Boundary terms in a cluster bound for the attractive Hubbard model on a chain with four-rings and five sites per cell at n = 1

Spin-½ electrons move on an infinite one-dimensional lattice with sites A, B, C, D and E in each cell. Each cell's bonds, with the far end's cell offset in brackets, are of four types:
  α: A–C
  β: B–C, C–E
  γ: B–D, D–E
  δ: B–E(1)
Coordination numbers are 1 for A, 3 for B, C and E, and 2 for D.

  H = −Σ_bonds t T_ij + Σ_sites (U/2) q_i²,

with T_ij = Σ_σ (c†_iσ c_jσ + h.c.) and q_i = n_i − 1. Here t = 1 and U = −1. There is n = 1 electron per site, and e is the ground-state energy per site.

Take the cluster A0 B0 C0 D0 E0 E1, with sites numbered 1 to 6 in that order. Sites are named by position, so B1 is site B of cell 1. Which equalities between the means of equivalent operators raise its lower bound on e most, starting from equal weights?

Bounds are rounded outwards (lower ones down, upper ones up). Gaps and percentages come from the printed numbers.

Averaging a ground state over the lattice's symmetries keeps its energy and gives equivalent terms equal means. The equivalent sites are B ~ E. So if a cluster operator h has the same total coefficient, for each type of term, as one cell of H, then 5e = ⟨h⟩, which is at least the lowest level λ of h over all sectors of particle number and Sᶻ. Particle–hole symmetry makes a chemical potential unnecessary. A cluster's means refer to the lowest state of h, or to a mixture if there are several. The cluster has the bonds α 13, β 23 35, γ 24 45, δ 26. Equal weights give
  h = −(T_13 + T_23 + T_24 + T_26 + T_35 + T_45) − 0.5(q_1² + q_3² + q_4²) − (1/3)(q_2² + q_5² + q_6²),
and e ≥ −1.7125. The largest sector has 400 states. Some of the means that should agree are (uncertified)
  q_2² 0.553, q_5² 0.570, q_6² 0.580;
  T_23 0.600, T_35 0.773;
  T_24 0.766, T_45 1.545.

Upper bounds come from trial states. Uncorrelated sites, filled at random so as to minimize just the on-site terms, have energy −0.5. A Hartree–Fock state with no appreciable local spins and about equal densities on equivalent sites gives e ≤ −1.5562. Matrix-product states of bond dimension 16, 40 and 100 give e ≤ −1.5390, −1.5662 and −1.5745. A gap is the distance from a lower bound to −1.5745, relative to the energy −0.5 + 1.5745 = 1.0745 gained over the uncorrelated sites.

If operators F and G are equivalent in the lattice, a multiple of F − G may be added to h, and the best one forces ⟨F⟩ = ⟨G⟩. We write Y_ij = Σ_σ (c†_iσ c_jσ + h.c.)(n_i,−σ − n_j,−σ)² and R_kij = c†_k↑ c†_k↓ (c_i↓ c_j↑ + c_j↓ c_i↑) + h.c. For the five types of operator whose means disagree most, among simple ones on up to three orbitals, imposing just the most violated relation gives
  Y_45 − Y_24, with mean 0.811: e ≥ −1.6874;
  T_45 − T_24, with mean 0.779: e ≥ −1.6863;
  q_1² T_45 − q_1² T_24, with mean 0.474: e ≥ −1.6919;
  q_3² T_45 − q_3² T_24, with mean 0.454: e ≥ −1.6891;
  q_2² T_45 − q_5² T_24, with mean 0.421: e ≥ −1.6994.
Each step below makes such trials and keeps the best, reoptimizing all coefficients. An arrow is a translation, and ~ another symmetry.
step | F | G | their sites | ⟨F⟩, ⟨G⟩ before | both after | lower bound | its rise as a share of the starting gap
1 | T_45 | T_24 | D0 E0 ~ B0 D0 | 1.545, 0.766 | 1.171 | −1.6863 | 19%
2 | T_35 | T_23 | C0 E0 ~ B0 C0 | 0.954, 0.526 | 0.709 | −1.6764 | 7.2%
3 | q_5² T_13 | q_2² T_13 | E0 A0 C0 ~ B0 A0 C0 | 1.084, 0.904 | 0.938 | −1.6728 | 2.6%
4 | q_6² | q_2² | E1 ~ B0 | 0.592, 0.555 | 0.558 | −1.6719 | 0.7%
5 | R_412 | R_415 | D0 A0 B0 ~ D0 A0 E0 | −0.331, −0.357 | −0.341 | −1.6717 | 0.1%
6 | R_234 | R_534 | B0 C0 D0 ~ E0 C0 D0 | 0.225, 0.207 | 0.220 | −1.6716 | 0.1%
7 | q_1² q_5² | q_1² q_2² | A0 E0 ~ A0 B0 | 0.349, 0.344 | 0.345 | −1.6715 | 0.1%
8 | q_1 q_5 | q_1 q_2 | A0 E0 ~ A0 B0 | 0.020, 0.014 | 0.016 | −1.6715 | 0%

Steps 3, 5, 6, 7 and 8 bring in operators that h did not contain. Rounded to three decimals, the final certificate adds to h
  0.431(T_45 − T_24) + 0.275(T_35 − T_23) + 0.098(q_5² T_13 − q_2² T_13) + 0.242(q_6² − q_2²) + 0.046(R_412 − R_415) + 0.065(R_234 − R_534) + 0.104(q_1² q_5² − q_1² q_2²) + 0.016(q_1 q_5 − q_1 q_2).
With 0, 1, 2, … electrons the lowest levels are about −2.50, −4.38, −6.57, −7.09, −7.84, −8.06, −8.357, −8.06, −7.84, −7.09, −6.57, −4.38, −2.50. The proved minimum gives e ≥ −8.3575/5 = −1.6715.

Optimizing the weights of H's terms imposes 4 relations and gives −1.6720. Whole families, with S_i the spin at i, P_ij = c†_i↑ c†_i↓ c_j↓ c_j↑ + h.c., X_ij = Σ_σ (c†_iσ c_jσ + h.c.)(n_i,−σ − ½) and S_ij = ½ c†_i σ c_j + h.c. (σ being the Pauli matrices), add to that:
family | more relations | lower bound | share of that gap closed
+ R_kij | 4 | −1.6715 | 0.5%
+ q_k T_ij | 4 | −1.6715 | 0.5%
+ S_k·S_ij | 4 | −1.6715 | 0.5%
+ q_k² S_i·S_j | 12 | −1.6716 | 0.4%
+ S_i·S_j | 3 | −1.6717 | 0.3%
+ X_ij | 3 | −1.6717 | 0.3%
+ q_k² T_ij | 8 | −1.6717 | 0.3%
+ P_ij | 3 | −1.6717 | 0.3%
+ q_i q_j | 3 | −1.6718 | 0.2%
+ the families on up to two orbitals together | 17 | −1.6715 | 0.5%
+ the families on up to three orbitals together | 49 | −1.6715 | 0.5%
The first eight families' largest mismatches at the optimized weights are R_412 −0.328 against R_415 −0.362; q_4 T_15 0.362 against q_4 T_12 0.328; S_4·S_12 0.193 against S_4·S_15 0.177; q_4² S_1·S_2 −0.013 against q_4² S_1·S_5 −0.019; S_1·S_2 −0.004 against S_1·S_5 −0.010; X_21 −0.011 against X_51 −0.036; q_5² T_14 −0.511 against q_2² T_14 −0.527; P_15 0.027 against P_12 0.012.
The families Y_ij and q_i² q_j², with five relations in all, gain next to nothing alone and have no row. The last row took 0.6 s from a warm start, and the eight chosen relations reach 100% of its gain over their starting point.

The gap 0.0970 of the best bound splits among the terms of H by the difference of their uncertified means:
term | coefficient per site | mean in the bound | in the best trial state | part of the gap
T_ij on α bonds | −0.2 | 1.679 | 1.709 | −0.006
T_ij on β bonds | −0.4 | 0.713 | 0.665 | 0.019
T_ij on γ bonds | −0.4 | 1.204 | 1.111 | 0.037
T_ij on δ bonds | −0.2 | 1.401 | 1.161 | 0.048
Four smaller terms, not listed, make up −0.001.

Result: −1.6715 ≤ e ≤ −1.5745, a gap of 9.0%. The lower bound comes from step 8, as worked above. The best mean-field energy found, −1.5562, is too high by 0.0183 to 0.1153.